Two-dimensional O⁶⁺: a lower bound from the local energy, built term by term

Electrons 1 and 2 move in the xy plane around a fixed nucleus of charge 8. Their distances from it are a and b, and from each other u, and ∇ acts on the coordinates of both. E is the ground-state energy. In units of 1/8 bohr and 64 hartree
  H = −∇²/2 + V, with V = −1/a − 1/b + 1/(8u).
A large variational calculation gives E ≈ −3.71528 (computed), and the continuum starts at −2. The task is to prove a lower bound without a basis set.

Use Hylleraas's coordinates s = a + b, t = a − b and u. Let p = ab, and let c = (a² + b² − u²)/(2ab) be the cosine of the angle at the nucleus. So V = 1/(8u) − s/p, and the configurations are |t| ≤ u ≤ s. The lowest state is unique and has no nodes, so it is a function of s, t and u that is even in t. With Δ = ∇²,
  |∇s|² = 2, |∇t|² = 2, |∇u|² = 2, ∇s·∇t = 0, ∇s·∇u = s(1 − c)/u, ∇t·∇u = t(1 + c)/u, Δs = s/p, Δt = −t/p, Δu = 2/u.

The local energy of φ = exp(−S) is
  W = Hφ/φ = V + ΔS/2 − |∇S|²/2.
For any state ψ of this form, integration by parts gives ⟨ψ|H − W|ψ⟩ = ∫|∇ψ − ψ∇φ/φ|²/2 ≥ 0, so E ≥ inf W (Barta's inequality). Here S must be finite inside the region. It may have cusps, but no kink across a surface, which would add a delta function to W. W is concave in the coefficients of S, so optimizing them is a convex problem with one constraint for each configuration, and only a few constraints are active. Adding a multiple of f to S changes W at the rate Δf/2 − ∇S·∇f. It can raise the best bound by at most its coefficient times the sum of these rates, weighted by the active constraints' Lagrange multipliers. Limits are for ε → 0⁺. Where W diverges, the constraint is that its leading coefficient is not negative, and the rates are those of that coefficient. The rates use the printed coefficients. Multipliers and optimized values are only computed. The multipliers add up to 1, apart from those where W diverges, and negligible ones are left out. “Proved” means that W ≥ the bound, with its denominators cleared, was verified rigorously for all configurations by Bernstein subdivision. Proved bounds are rounded down, and the gaps and their percentages come from the bounds and E as printed.

Start with S = αs + βu, for which
  W = (8β + 1)/(8u) − α² − β² − αβs(1 − c)/u + (α − 2)s/(2p).
With β = 0 and α = 2, E ≥ −4 is proved, which leaves a gap of 0.28 to the computed E.
At the optimum, the active constraints are:
  (1) s = 2/ε, t = 1/ε, u = 1/ε (both far away, in line on the same side of the nucleus): W → −α² − β², multiplier 1
  (2) s = 0.5 + ε, t = 0.5, u = 0.5 (electron 2 at the nucleus, in line on the same side of the nucleus): εW → α − 2, multiplier 4

Each new term comes from a scan of simple ones, with constants sized from the variational wave function. Every candidate in turn is added, with all the coefficients roughly optimized, and one is picked by how much of the gap it closes, with a penalty for a long Δf. The other candidates shown are sampled afterwards, favouring those that gain, but leaving out any that beat it or nearly tie. Pairs of the candidates shown are tried too, though some may be skipped. A pair is kept only if it looks clearly better than those tried that include the term picked and have no tiny coefficient. The search also tries dropping a term that it added earlier, or changing any constant in it. These tries are reported only when they are adopted.

Round 1. About 90 candidates are tried for a term γf, including these:
  f = ln(5 + s²), Δf = 4/(5 + s²) + 2s²/(p(5 + s²)) − 8s²/(5 + s²)².
  f = t²/s, Δf = 4/s + 4t²/s³ − 3t²/(sp).
  f = ln(2 + a) + ln(2 + b), Δf = 1/(a(2 + a)) − 1/(2 + a)² + 1/(b(2 + b)) − 1/(2 + b)².
  f = u², Δf = 8. It makes ε²W → −4γ² at s = 1/ε, t = 0, u = 1/ε, so γ = 0.
With all the coefficients optimized again:
  f | rates at (1), (2) | weighted sum | best γ | bound
  ln(5 + s²) | 0, 0.19 | 0.76 | no gain (meaning under about 1% of what is left to gain)
  t²/s | 1, −3 | −11 | −0.015 | −3.892
  ln(2 + a) + ln(2 + b) | 0, 0.5 | 2 | 0.50 | −3.856
Keep ln(2 + a) + ln(2 + b), so that S = αs + βu + γ(ln(2 + a) + ln(2 + b)).
With γ = 0.5, β = −0.01 and α = 1.76, E ≥ −3.859 is proved, which leaves a gap of 0.14.
At the optimum, the active constraints are:
  (1) s = 1.193, t = 0.945, u = 0.945 (in line on the same side of the nucleus): multiplier 0.7
  (2) s = 0.8, t = 0.1, u = 0.8 (in line on opposite sides of the nucleus): multiplier 0.3
Constraint (1) lies on u = t, where
  W = (8β + 1)/(8t) + γ/((2 + 0.5s + 0.5t)(s + t)) − γ/(2(2 + 0.5s + 0.5t)²) + 2γ/((4 + s − t)(s − t)) − 2γ/(4 + s − t)² + 2(α − 2)s/(s² − t²) − (α + 0.5γ/(2 + 0.5s + 0.5t) + γ/(4 + s − t))² − (β + 0.5γ/(2 + 0.5s + 0.5t) − γ/(4 + s − t))².

Round 2. About 90 candidates are tried for a term δf, including these:
  f = ln(5 + s + u), Δf = 2/(u(5 + s + u)) + s/(p(5 + s + u)) − 4/(5 + s + u)² − 2s(1 − c)/(u(5 + s + u)²).
  f = st²/(s² + t²), Δf = 4s(s⁴ − 7s²t² + 4t⁴)/((s² + t²)²(s² − t²)).
  f = t²/(0.3 + u), Δf = 4/(0.3 + u) − 2t²/(p(0.3 + u)) − 2t²(3 + 2c)/(u(0.3 + u)²) + 4t²/(0.3 + u)³.
  f = u²/s, Δf = 4(1 + c)/s + 4u²/s³ − u²/(sp).
With all the coefficients optimized again:
  f | rates at (1), (2) | weighted sum | best δ | bound
  ln(5 + s + u) | 0.20, −0.70 | −0.07 | −0.50 | −3.832
  st²/(s² + t²) | −2.7, 2.3 | −1.2 | −0.023 | −3.839
  t²/(0.3 + u) | −5.8, 1.8 | −3.5 | −0.021 | −3.812
  u²/s | 4.2, −4.0 | 1.7 | 0.026 | −3.823
Keep t²/(0.3 + u), so that S = αs + βu + γ(ln(2 + a) + ln(2 + b)) + δt²/(0.3 + u).
With δ = −0.02, γ = 0.4, β = −0.04 and α = 1.8, E ≥ −3.813 is proved, which leaves a gap of 0.098.
At the optimum, the active constraints are:
  (1) s = 0.998, t = 0.522, u = 0.686 (63° apart as seen from the nucleus): multiplier 1
  (2) s = ε + ε², t = ε, u = ε (both at the nucleus, in line on the same side of the nucleus): ε²W → α + γ/2 − 2, multiplier 1.1

Round 3. About 90 candidates are tried for a term ηf, including these:
  f = t⁴/s³, Δf = 24t²/s³ + 24t⁴/s⁵ − 7t⁴/(s³p).
  f = ln(0.3 + t²), Δf = 4/(0.3 + t²) − 2t²/(p(0.3 + t²)) − 8t²/(0.3 + t²)².
  f = u³/(0.3 + s)², Δf = 18u/(0.3 + s)² − 12su(1 − c)/(0.3 + s)³ − 2su³/(p(0.3 + s)³) + 12u³/(0.3 + s)⁴.
  f = ln(1 + u), Δf = 2/(u(1 + u)) − 2/(1 + u)².
  f = u²/s.
With all the coefficients optimized again:
  f | rates at (1), (2) | weighted sum | best η | bound
  t⁴/s³ | 3.7, −7 | −4 | −0.0023 | −3.804
  ln(0.3 + t²) | −2.3, 0 | −2.3 | −0.0011 | −3.810
  u³/(0.3 + s)² | 2.4, 0 | 2.4 | 0.020 | −3.784
  ln(1 + u) | −0.35, 0 | −0.35 | −0.12 | −3.771
  u²/s | 2.4, −1 | 1.3 | 0.0097 | −3.804
Keep ln(1 + u), so that S = αs + βu + γ(ln(2 + a) + ln(2 + b)) + δt²/(0.3 + u) + η ln(1 + u).
With η = −0.12, δ = −0.025, γ = 0.45, β = 0.024 and α = 1.775, E ≥ −3.772 is proved, which leaves a gap of 0.057.
At the optimum, the active constraints are:
  (1) s = 0.747, t = 0.357, u = 0.427 (42° apart as seen from the nucleus): multiplier 0.67
  (2) s = 1.75, t = 1.2, u = 1.75 (in line on opposite sides of the nucleus): multiplier 0.33
  (3) s = ε + ε², t = ε, u = ε (both at the nucleus, in line on the same side of the nucleus): ε²W → α + γ/2 − 2, multiplier 0.86

Round 4. About 90 candidates are tried for a term ζf, including these:
  f = t²/(0.5 + s²), Δf = 4/(0.5 + s²) − 2t²/(p(0.5 + s²)) − 4t²/(0.5 + s²)² − 2s²t²/(p(0.5 + s²)²) + 16s²t²/(0.5 + s²)³.
  f = 1/(0.5 + s + u), Δf = −2/(u(0.5 + s + u)²) − s/(p(0.5 + s + u)²) + 8/(0.5 + s + u)³ + 4s(1 − c)/(u(0.5 + s + u)³).
  f = ln(0.3 + u²), Δf = 8/(0.3 + u²) − 8u²/(0.3 + u²)².
  f = t², Δf = 4 − 2t²/p. It makes ε²W → −4ζ² at s = 2/ε, t = 1/ε, u = 1/ε, so ζ = 0.
With all the coefficients optimized again:
  f | rates at (1), (2), (3) | weighted sum | best ζ | bound
  t²/(0.5 + s²) | 1.2, 0.88, 0 | 1.1 | 0.022 | −3.749
  1/(0.5 + s + u) | 0.62, 0.44, −4 | −2.9 | −0.0057 | −3.762
  ln(0.3 + u²) | 3.9, −3.9, 0 | 1.3 | 0.0047 | −3.767
Keep t²/(0.5 + s²), so that S = αs + βu + γ(ln(2 + a) + ln(2 + b)) + δt²/(0.3 + u) + η ln(1 + u) + ζt²/(0.5 + s²).
With ζ = 0.022, η = −0.12, δ = −0.033, γ = 0.44, β = 0.019 and α = 1.781, E ≥ −3.75 is proved, which leaves a gap of 0.035.
At the optimum, the active constraints are:
  (1) s = 0.732, t = 0.385, u = 0.479 (54° apart as seen from the nucleus): multiplier 0.49
  (2) s = 2.17, t = 1.7, u = 2.17 (in line on opposite sides of the nucleus): multiplier 0.28
  (3) s = 0.75, t = 0, u = 0.29 (45° apart as seen from the nucleus): multiplier 0.23
  (4) s = 0.7 + ε, t = 0.7, u = 0.7 (electron 2 at the nucleus, in line on the same side of the nucleus): εW → α + γ/2 − 7δ/5 − 20720ζ/9801 − 2, multiplier 0.47
  (5) s = ε + ε², t = ε, u = ε (both at the nucleus, in line on the same side of the nucleus): ε²W → α + γ/2 − 2, multiplier 0.29
Constraint (3) lies on t = 0, where
  W = 2(α − 2)/s + (8β + 1)/(8u) + η/(u(1 + u)) − η/(1 + u)² + 2ζ/(0.5 + s²) + 2γ/(s(2 + 0.5s)) − γ/(2 + 0.5s)² + 2δ/(0.3 + u) − (s² − u²)(β + η/(1 + u))²/s² − (α + βu/s + ηu/(s(1 + u)) + γ/(2 + 0.5s))².

Round 5. About 90 candidates are tried for a term κf, including these:
  f = ln(0.3 + u), Δf = 2/(u(0.3 + u)) − 2/(0.3 + u)².
  f = s²/(3 + s), Δf = 4/(3 + s) + 2s²/(p(3 + s)) − 8s/(3 + s)² − s³/(p(3 + s)²) + 4s²/(3 + s)³.
  f = ln(1 + s), Δf = s/(p(1 + s)) − 2/(1 + s)².
  f = s², Δf = 4 + 2s²/p. It makes ε²W → −4κ² at s = 1/ε + 1, t = 0.5, u = 1, so κ = 0.
With all the coefficients optimized again:
  f | rates at (1), (2), (3), (4), (5) | weighted sum | best κ | bound
  ln(0.3 + u) | −0.39, −1.5, 0.65, 0, 0 | −0.46 | −0.015 | −3.743
  s²/(3 + s) | 0.31, −0.84, −0.094, 0.34, 0 | 0.055 | 0.024 | −3.748
  ln(1 + s) | −0.400, −0.559, −1.02, 0.588, 1 | −0.021 | no gain
Keep ln(0.3 + u), so that S = αs + βu + γ(ln(2 + a) + ln(2 + b)) + δt²/(0.3 + u) + η ln(1 + u) + ζt²/(0.5 + s²) + κ ln(0.3 + u).
With κ = −0.015, ζ = 0.023, η = −0.084, δ = −0.035, γ = 0.45, β = 0.012 and α = 1.775, E ≥ −3.744 is proved, which leaves a gap of 0.029.

In all, S = 1.775s + 0.012u + 0.45(ln(2 + a) + ln(2 + b)) − 0.035t²/(0.3 + u) − 0.084 ln(1 + u) + 0.023t²/(0.5 + s²) − 0.015 ln(0.3 + u)
gives E ≥ −3.744. The gap is 10% of the first one, and 1.7% of the binding energy. Optimized, all the terms give −3.743, and leaving out one that was added earlier would give:
  without ln(2 + a) + ln(2 + b): −4.00
  without t²/(0.3 + u): −3.813
  without ln(1 + u): −3.756
  without t²/(0.5 + s²): −3.766